The best order of 5 unequal screened charges in a quartic well

5 classical particles move on the x axis: 2 of kind A (charge q = 3, trap energy 0.75x⁴), 2 of kind B (charge q = 4, trap energy x⁴) and 1 of kind C (charge q = 6, trap energy 1.5x⁴). A pair at distance r adds qq′ exp(−r)/r. Find the order in the ground state, and enclose its energy E₀.

Bounds, including the cost of other orders, are rounded outwards (lower ones down, upper ones up), and the closest rival's energy down and its slack up. Percentages come from the printed bounds.

In a fixed order each pair energy is convex in x′ − x, so it lies above its tangent at trial positions, a constant force qq′ e⁻ʳ(1 + r)/r². The particles then decouple. With G the net force on one from the others, minimizing qx⁴/4 − Gx gives E ≥ E_trial − Σ [qx⁴/4 − Gx + ¾(G⁴/q)^(1/3)] for that whole order. Take ABBCA at −1.814, −1.013, −0.131, 0.889, 1.813. For each later particle, a row gives the distance, the pair energy and the force on that particle.
A₁ | 0.801, 6.72479, 15.1203 | 1.683, 1.32489, 2.1121 | 2.703, 0.4462, 0.6113 | 3.627, 0.06599, 0.0842
B₂ | 0.882, 7.50937, 16.0234 | 1.902, 1.88353, 2.8738 | 2.826, 0.25159, 0.3406
B₃ | 1.02, 8.48459, 16.8028 | 1.944, 0.88352, 1.338
C₄ | 0.924, 7.73237, 16.1007
particle | G | qx³ | slack
A₁ | −17.9279 | −17.9074 | 7.1×10⁻⁶
B₂ | −4.1175 | −4.158 | 6.7×10⁻⁵
B₃ | −0.0053 | −0.009 | 3.7×10⁻⁵
C₄ | 4.1872 | 4.2156 | 2.8×10⁻⁵
A₅ | 17.8635 | 17.8778 | 3.5×10⁻⁶
The rows' pair energies sum to 8.56187 + 9.64449 + 9.36811 + 7.73237, and the trap adds 18.21437. The minimum for ABBCA is therefore in [53.52106, 53.52121].

trial for ABBCA | lower | upper | gap/E₀
equal spacing 0.9 from −1.9, matched to the equilibrium | 45.1 | 54.5 | 18%
equilibrium rounded to 0.1 | 52.64 | 53.56 | 1.7%
equilibrium rounded to 0.01 | 53.489 | 53.523 | 0.064%
equilibrium rounded to 0.001 | 53.52106 | 53.52121 | 0.00028%

The closest rival, ACABB, taken at −1.817, −0.897, 0.034, 0.842, 1.708, has the unbalanced forces −0.0157, 0.0351, 0.0224, −0.0661, 0.0326, so it can't go below its energy less its slack, 53.5980 − 0.0029 = 53.5951. Certifying all 16 orders (up to reflection) at their equilibria, in interval arithmetic, took 0.02 s.
rank | order | spacings | E, at least
1 | ABBCA | 0.80, 0.88, 1.02, 0.92 | 53.52119
2 | ACABB | 0.92, 0.93, 0.81, 0.87 | 53.5980
3 | ABACB | 0.80, 0.80, 0.94, 0.99 | 53.733
4 | ACBAB | 0.92, 1.01, 0.80, 0.79 | 53.746
5 | ABCBA | 0.80, 1.01, 1.01, 0.80 | 53.847
6 | ABBAC | 0.79, 0.87, 0.80, 0.91 | 53.902
7 | ABABC | 0.79, 0.79, 0.80, 0.99 | 53.905
8 | AABCB | 0.72, 0.79, 1.02, 0.99 | 53.914
9 | BAACB | 0.79, 0.72, 0.93, 0.99 | 53.988
10 | ABCAB | 0.80, 1.01, 0.93, 0.80 | 54.031
11 | AABBC | 0.72, 0.78, 0.88, 0.99 | 54.042
12 | AACBB | 0.73, 0.92, 1.02, 0.87 | 54.053
13 | BBAAC | 0.86, 0.79, 0.72, 0.90 | 54.070
14 | BABAC | 0.78, 0.79, 0.80, 0.90 | 54.151
15 | BAABC | 0.78, 0.71, 0.80, 0.98 | 54.180
16 | BACAB | 0.79, 0.92, 0.92, 0.79 | 54.220
The first equilibrium's energy is at most 53.52120. So 53.52119 ≤ E₀ ≤ 53.52120, and the ground state is ABBCA. Any inequivalent order costs at least 0.076 more, about 0.14% of E₀.